From DQ towards DQG, one inequality at a time: HPAl with Al–P at 3.2 Å, (7e, 7o)

The model geometry is Cs, with these bond lengths in Å: Al–P 2.18; P–H 1.46. Angle: H–P–Al 74°. From there Al–P is set to 3.2 Å, the pieces moving rigidly. H is the Coulomb Hamiltonian of 7 electrons in the 7 natural orbitals of a ²A″ CASSCF/cc-pVDZ solution, with 11 inner orbitals (9 a′, 2 a″) kept full. This finite model is defined by its integrals in double precision, and its lower bounds say nothing about the continuum.

Orbitals (Cs labels; main atomic weights):
1 (a′): σ(P–H); H 1s 49%, P 3p 49%
2 (a′): σ(Al–P); Al 3s 86%, P 3p 13%
3 (a′): σ(Al–P); P 3p 53%, Al 3p 35%
4 (a″): P 3pπ
5 (a′): σ*(Al–P); Al 3p 60%, P 3p 33%
6 (a″): Al 3pπ
7 (a′): σ*(P–H); H 1s 47%, P 3p 43%

The determinant Φ with occupations |2221000⟩ and unpaired spins up lies at −583.1601 hartree. E is H's lowest doublet eigenvalue, in millihartree (mEh) from there, and −E will be called the correlation energy. Starting from the DQ lower bound, how much does each short violated inequality of type G buy?

Energy bounds are rounded outwards (lower ones down, upper ones up). The gaps and percentages that follow come from the printed numbers.

⟨H⟩ is linear in the one- and two-electron density matrices (the moments), so its minimum under conditions that every state obeys is a lower bound, here certified in interval arithmetic. The minimizing moments are called the optimum. With annihilators a, occupations n = a†a and their total N, ⟨B†B⟩ ≥ 0 for any linear combination B of monomials aa (D), a†a† (Q) or a†a (G). With S_z = S = 1/2, the sum rules are ⟨X(N↑ − 4)⟩ = ⟨X(N↓ − 3)⟩ = ⟨XS₊⟩ = 0 for X = 1 or a†a.

Full CI (380 ²A″ functions) gives a state Ψ with the leading weights |2221000⟩ 0.893, |2201200⟩ 0.036, |2111020⟩ 0.014, |2211100⟩ 0.012, |2021020⟩ 0.012, |0221002⟩ 0.011 and occupations 1.972, 1.943, 1.880, 0.999, 0.110, 0.067, 0.028. Ψ proves E ≤ −56.91 and is numerically exact, so a lower bound's gap to that is its own slack. DQ gives E ≥ −521.6, a gap of 817% of the correlation energy, and DQG gives E ≥ −63.33 (11%, in 0.6 s). Each step below finds a few monomials that expose a violation in the last optimum, imposes the condition on all their combinations (a small block of its matrix), and minimizes again. Progress is given as a share of the way from DQ to DQG. Moments are uncertified, and those of the DQ optimum include the occupations 1.385, 1.075, 1.112, 1.006, 0.818, 0.990, 0.615.

Step 1. The optimum violates G on orbitals 1 [σ(P–H)], 3 [σ(Al–P)] and 5 [σ*(Al–P)]. Take B₁ = a†₁↓a₃↑ and B₂ = a†₁↓a₅↑.
rounded mean of | Ψ | DQ
B₁†B₁ = (1−n₁↓)n₃↑ = n₃↑ − n₁↓n₃↑ | 0.013 | 0.007
B₂†B₂ = (1−n₁↓)n₅↑ = n₅↑ − n₁↓n₅↑ | 0.002 | −0.017
B₁†B₂ = (1 − n₁↓)a†₃↑a₅↑ | 0.001 | 0.398
The last column's −0.017 for B₂ is already impossible, and the cross term makes it worse. For B = B₁ − B₂, ⟨B†B⟩ = 0.007 − 0.017 − 2×0.398 = −0.806, against 0.013 in Ψ. Then E ≥ −521.0, up by 0.6, and 0.1% of the way.

Step 2. The optimum violates G on orbitals 2 [σ(Al–P)] and 4 [P 3pπ]. For B = a†₄↑a₂↓, B†B = n₂↓(1−n₄↑) = n₂↓ − n₂↓n₄↑ has the mean 0.011 in Ψ, but −0.331 in that optimum. Then E ≥ −520.8, up by 0.2, and 0.2% of the way.

Step 3. The optimum violates G on orbitals 2 [σ(Al–P)], 4 [P 3pπ] and 5 [σ*(Al–P)]. Take B₁ = a†₄↓a₅↑ and B₂ = a†₄↓a₂↑.
rounded mean of | Ψ | after step 2
B₁†B₁ = (1−n₄↓)n₅↑ = n₅↑ − n₄↓n₅↑ | 0.050 | 0.095
B₂†B₂ = n₂↑(1−n₄↓) = n₂↑ − n₂↑n₄↓ | 0.962 | −0.087
B₁†B₂ = (1 − n₄↓)a†₅↑a₂↑ | 0.017 | 0.356
The last column's −0.087 for B₂ is already impossible, and the cross term makes it worse. For B = B₁ − B₂, ⟨B†B⟩ = 0.095 − 0.087 − 2×0.356 = −0.704, against 0.978 in Ψ. Then E ≥ −520.0, up by 0.8, and 0.3% of the way.

Step 4. The optimum violates G on orbitals 2 [σ(Al–P)] and 4 [P 3pπ]. Take B₁ = a†₄↓a₂↓ and B₂ = a†₄↑a₂↑.
rounded mean of | Ψ | after step 3
B₁†B₁ = n₂↓(1−n₄↓) = n₂↓ − n₂↓n₄↓ | 0.962 | 0.008
B₂†B₂ = n₂↑(1−n₄↑) = n₂↑ − n₂↑n₄↑ | 0.012 | −0.059
B₁†B₂ = a†₂↓a₄↓a†₄↑a₂↑ = −a†₂↓a†₄↑a₄↓a₂↑ | 0.001 | 0.191
The last column's −0.059 for B₂ is already impossible, and the cross term makes it worse. For B = B₁ − B₂, ⟨B†B⟩ = 0.008 − 0.059 − 2×0.191 = −0.433, against 0.972 in Ψ. Then E ≥ −519.9, up by 0.1, and 0.4% of the way.

Step 5. The optimum violates G on orbitals 1 [σ(P–H)], 5 [σ*(Al–P)] and 7 [σ*(P–H)]. Take B₁ = a†₁↑a₅↑ and B₂ = a†₇↑a₅↑.
rounded mean of | Ψ | after step 4
B₁†B₁ = (1−n₁↑)n₅↑ = n₅↑ − n₁↑n₅↑ | 0.001 | 0.072
B₂†B₂ = n₅↑(1−n₇↑) = n₅↑ − n₅↑n₇↑ | 0.058 | 0.024
B₁†B₂ = −n₅↑a†₇↑a₁↑ | −0.001 | 0.258
In the last column the cross term's size exceeds the Cauchy–Schwarz limit √(0.072×0.024) = 0.042. For B = B₁ − B₂, ⟨B†B⟩ = 0.072 + 0.024 − 2×0.258 = −0.420, against 0.061 in Ψ. Then E ≥ −517.9, up by 2.0, and 0.8% of the way.

Step 6. The optimum violates G on orbitals 2 [σ(Al–P)], 4 [P 3pπ] and 5 [σ*(Al–P)]. Take B₁ = a†₄↑a₅↓ and B₂ = a†₄↑a₂↓.
rounded mean of | Ψ | after step 5
B₁†B₁ = (1−n₄↑)n₅↓ = n₅↓ − n₄↑n₅↓ | 0.001 | 0.114
B₂†B₂ = n₂↓(1−n₄↑) = n₂↓ − n₂↓n₄↑ | 0.011 | 0.000
B₁†B₂ = (1 − n₄↑)a†₅↓a₂↓ | 0.000 | 0.251
In the last column B₂ has a mean square of about zero, which by Cauchy–Schwarz leaves no room for such a cross term. For B = B₁ − B₂, ⟨B†B⟩ = 0.114 + 0.000 − 2×0.251 = −0.388, against 0.012 in Ψ. Then E ≥ −517.7, up by 0.2, and 0.9% of the way.

Step 7. The optimum violates G on orbitals 4 [P 3pπ] and 6 [Al 3pπ]. For B = a†₄↑a₆↓, B†B = (1−n₄↑)n₆↓ = n₆↓ − n₄↑n₆↓ has the rounded mean 0.000 in Ψ, but −0.300 in that optimum. Then E ≥ −517.4, up by 0.3, and 0.9% of the way.

Step 8. The optimum violates G on orbitals 2 [σ(Al–P)], 4 [P 3pπ], 6 [Al 3pπ] and 7 [σ*(P–H)]. Take B₁ = a†₇↑a₂↓ and B₂ = a†₄↑a₆↓.
rounded mean of | Ψ | after step 7
B₁†B₁ = n₂↓(1−n₇↑) = n₂↓ − n₂↓n₇↑ | 0.957 | 0.144
B₂†B₂ = (1−n₄↑)n₆↓ = n₆↓ − n₄↑n₆↓ | 0.000 | 0.000
B₁†B₂ = a†₂↓a₇↑a†₄↑a₆↓ = −a†₂↓a†₄↑a₇↑a₆↓ | 0.001 | 0.278
For B = B₁ − B₂, the last column gives ⟨B†B⟩ = 0.144 + 0.000 − 2×0.278 = −0.412, against 0.955 in Ψ. Then E ≥ −517.1, up by 0.3, and 1.0% of the way.

Step 9. The optimum violates G on orbitals 2 [σ(Al–P)], 5 [σ*(Al–P)] and 7 [σ*(P–H)]. Take B₁ = a†₇↑a₂↓ and B₂ = a†₇↑a₅↓.
rounded mean of | Ψ | after step 8
B₁†B₁ = n₂↓(1−n₇↑) = n₂↓ − n₂↓n₇↑ | 0.957 | 0.068
B₂†B₂ = n₅↓(1−n₇↑) = n₅↓ − n₅↓n₇↑ | 0.049 | −0.021
B₁†B₂ = (1 − n₇↑)a†₂↓a₅↓ | −0.017 | 0.222
The last column's −0.021 for B₂ is already impossible, and the cross term makes it worse. For B = B₁ − B₂, ⟨B†B⟩ = 0.068 − 0.021 − 2×0.222 = −0.397, against 1.040 in Ψ. Then E ≥ −516.6, up by 0.5, and 1.1% of the way.

Step 10. The optimum violates G on orbitals 1 [σ(P–H)], 2 [σ(Al–P)], 4 [P 3pπ] and 6 [Al 3pπ]. Take B₁ = a†₆↑a₁↓ and B₂ = a†₂↑a₄↓.
rounded mean of | Ψ | after step 9
B₁†B₁ = n₁↓(1−n₆↑) = n₁↓ − n₁↓n₆↑ | 0.951 | 0.165
B₂†B₂ = (1−n₂↑)n₄↓ = n₄↓ − n₂↑n₄↓ | 0.001 | 0.101
B₁†B₂ = a†₁↓a₆↑a†₂↑a₄↓ = −a†₁↓a†₂↑a₆↑a₄↓ | 0.003 | 0.334
In the last column the cross term's size exceeds the Cauchy–Schwarz limit √(0.165×0.101) = 0.129. For B = B₁ − B₂, ⟨B†B⟩ = 0.165 + 0.101 − 2×0.334 = −0.402, against 0.946 in Ψ. Then E ≥ −516.5, up by 0.1, and 1.1% of the way.

Some later steps, taken in the same way:
step | type | the block's lowest eigenvalue | E ≥ | of the way | gap over −E
15 | G | −0.17 | −514.3 | 1.6% | 804%
20 | G | −0.14 | −512.6 | 2.0% | 801%
30 | G | −0.10 | −507.4 | 3.1% | 792%
40 | G | −0.10 | −504.0 | 3.8% | 786%

At step 10, withdrawing the block of step 1, 2, 3, 4, 5, 6, 7, 8, 9 or 10 would cost 0.9, under 0.1, 0.5, under 0.1, 2.0, 1.0, under 0.1, 0.3, 0.5 or 0.1 mEh. After step 40, the whole matrix still has an eigenvalue of −1.8 in G.